First hole band in a continuum model of twisted bilayer MoTe₂ at 1.5°, with a 20 meV bias

Take a moiré period of 13.4 nm and a mass of 0.6 mₑ, rounded so that a wave p = (h, j), in reciprocal vectors 60° apart, costs 19|p|² = 19(h² + hj + j²) meV. Summing over g = (1, 0), (−1, 1), (0, −1), and with illustrative couplings, one valley's holes see −16 Σ cos(g·r + 50°) + 10 in layer 1 and −16 Σ cos(g·r − 50°) − 10 in layer 2. Tunnelling out of layer 2 multiplies by −9 Σ exp(iq·r), over q = (−1/3, −1/3), (2/3, −1/3), (−1/3, 2/3). Bloch vector k has p = k + G + K in layer 1 and k + G − K in layer 2, with K = (1/3, 1/3). G is any reciprocal vector. With bands E₁(k) ≤ E₂(k) ≤ …, bound the first one's width W and the gap Δ = min E₂ − max E₁, and test whether the band is topological.

Bounds not marked as approximate are rounded outwards (lower ones down, upper ones up), scaled squared distances up and margins down. Percentages and bounds on W and Δ come from the printed numbers.

The potential is at least −40.9 and the tunnelling at most 27 in norm, so H ≥ 19|p|² − 67.9. Using that on the waves beyond a cutoff, in the Schur complement, gives a lower matrix to set against Ritz's. At Γ and ±K, combine each wave with its turns by 120°, which takes (1, 0) to (−1, 1), and by 240°, weighted by 1, ωᵐ and ω²ᵐ, with ω = exp(2πi/3). H conserves this rotation index m, and the waves with |p|² ≤ 1/3 give these small matrices:

k | m | layer: diagonal entry | size of coupling | lowest level ≤ | with more waves
Γ | 0 | 1: 19/3 + 10 − 16 cos 50° ≈ 6.049; 2: 19/3 − 10 − 16 cos 50° ≈ −13.951 | 18 | −24.542 | [−34.640, −34.639]
Γ | 1 | 1: 19/3 + 10 − 16 cos 170° ≈ 32.090; 2: 19/3 − 10 − 16 cos 170° ≈ 12.090 | 9 | 8.637 | [−13.499, −13.498]
Γ | 2 | 1: 19/3 + 10 − 16 cos 290° ≈ 10.861; 2: 19/3 − 10 − 16 cos 290° ≈ −9.139 | 9 | −12.592 | [−17.219, −17.218]
K | 0 | 1: 19/3 + 10 − 16 cos 50° ≈ 6.049; 2: −10 | 9√3 | −19.508 | [−34.965, −34.964]
K | 1 | 1: 19/3 + 10 − 16 cos 290° ≈ 10.86101 | – | 10.862 | [−12.292, −12.291]
K | 2 | 1: 19/3 + 10 − 16 cos 170° ≈ 32.0903 | – | 32.091 | [−12.380, −12.379]
−K | 0 | 1: 10; 2: 19/3 − 10 − 16 cos 50° ≈ −13.9513 | 9√3 | −21.633 | [−34.721, −34.720]
−K | 1 | 2: 19/3 − 10 − 16 cos 290° ≈ −9.13899 | – | −9.138 | [−16.774, −16.773]
−K | 2 | 2: 19/3 − 10 − 16 cos 170° ≈ 12.0903 | – | 12.091 | [−13.132, −13.131]

In the whole zone |k| ≤ 1/√3, and one lower matrix serves for all levels below −11 if the omitted waves lie higher:

waves | omitted waves at least | upper − lower for E₁ and E₂ at the corners
24 | 19(√(13/3) − 1/√3)² − 67.9 ≈ −25 | no bound
42 | 19(√(19/3) − 1/√3)² − 67.9 ≈ 4 | up to about 4.9
72 | 19(√(31/3) − 1/√3)² − 67.9 ≈ 64 | up to about 0.055
108 | 19(√(49/3) − 1/√3)² − 67.9 ≈ 160 | up to about 0.00035
180 | 19(√(76/3) − 1/√3)² − 67.9 ≈ 309 | up to about 1.2×10⁻⁷

The rotations and a mirror with complex conjugation leave 1/6 of the zone, a triangle with corners Γ = (0, 0), K′ = (2/3, −1/3) and K = (1/3, 1/3) (K′ is equivalent to −K). Cut it into cells, and let μ ≤ E₁ be the lower matrix's least eigenvalue. For any point c, μ − 19|k − c|² is concave in k, so its least value at the corners bounds the whole cell. With rounded entries, four triangles give E₁ ≥ −36.048:

corners | μ there | c | 19 × squared distance to c | least difference
Γ, (1/3, −1/6), (1/6, 1/6) | −34.640, −34.713, −34.797 | (0.17, 0.01) | 0.584, 0.552, 0.457 | −35.265
(1/6, 1/6), (1/3, −1/6), K | −34.797, −34.713, −34.965 | (0.33, 0.1) | 0.385, 1.335, 1.050 | −36.048
(1/3, −1/6), (1/2, 0), K | −34.713, −34.823, −34.965 | (0.33, 0.1) | 1.335, 0.417, 1.050 | −36.048
(1/3, −1/6), K′, (1/2, 0) | −34.713, −34.721, −34.823 | (0.5, −0.16) | 0.550, 0.550, 0.487 | −35.310

From above, freeze each cell's lowest state at its centre. Its energy is convex in k, so the corners prove E₁ ≤ −33.409:

corners | frozen state's energy there
Γ, (1/3, −1/6), (1/6, 1/6) | −34.074, −34.174, −34.226
(1/6, 1/6), (1/3, −1/6), K | −34.631, −33.409, −33.816
(1/3, −1/6), (1/2, 0), K | −33.426, −34.661, −33.800
(1/3, −1/6), K′, (1/2, 0) | −34.195, −34.176, −34.262

E₂ is bounded from below like E₁, after adding to the lower matrix a large multiple of the projector on the centre's lowest state, which has rank one. Conversely, E₁ ≤ −34.96489 at K, E₁ ≥ −34.63931 at Γ and E₂ ≤ −17.21824 at Γ, so Δ ≤ 17.42107 and W ≥ 0.32558. The slack is the distance to that, as a share of it. Now bisect the worst cell repeatedly, each half keeping its parent's bound if that is better. Here the corner values and distances aren't rounded.

triangles, at most | min E₁ ≥ | max E₁ ≤ | min E₂ ≥ | W ≤ | slack | time
4 | −36.030 | −33.409 | −17.807 | 2.621 | 705% | 0.9 s
16 | −35.152 | −34.370 | −17.224 | 0.782 | 140% | 3.9 s
64 | −34.966 | −34.626 | −17.219 | 0.340 | 4.4% | 16 s
256 | −34.96512 | −34.63930 | −17.21825 | 0.32582 | 0.074% | 22 s

So 0.32558 ≤ W ≤ 0.32582 and 17.42105 ≤ Δ ≤ 17.42107 meV. The band is isolated, with Δ/W ≥ 53, and has m = 0, 0 and 0 at Γ, K and −K. Up to sign, their sum is the Chern number modulo 3, so that is a multiple of 3, perhaps zero.

As the tunnelling varies from its 9 meV, these are the lowest state's m and the least margin by which it lies below the next:

tunnelling | Γ | K | −K
2 | 0, by 8.3 | 0, by 14 | 0, by 8.3
5 | 0, by 12 | 0, by 17 | 0, by 12
12 | 0, by 20 | 0, by 23 | 0, by 21
30 | 0, by 29 | 0, by 30 | 0, by 30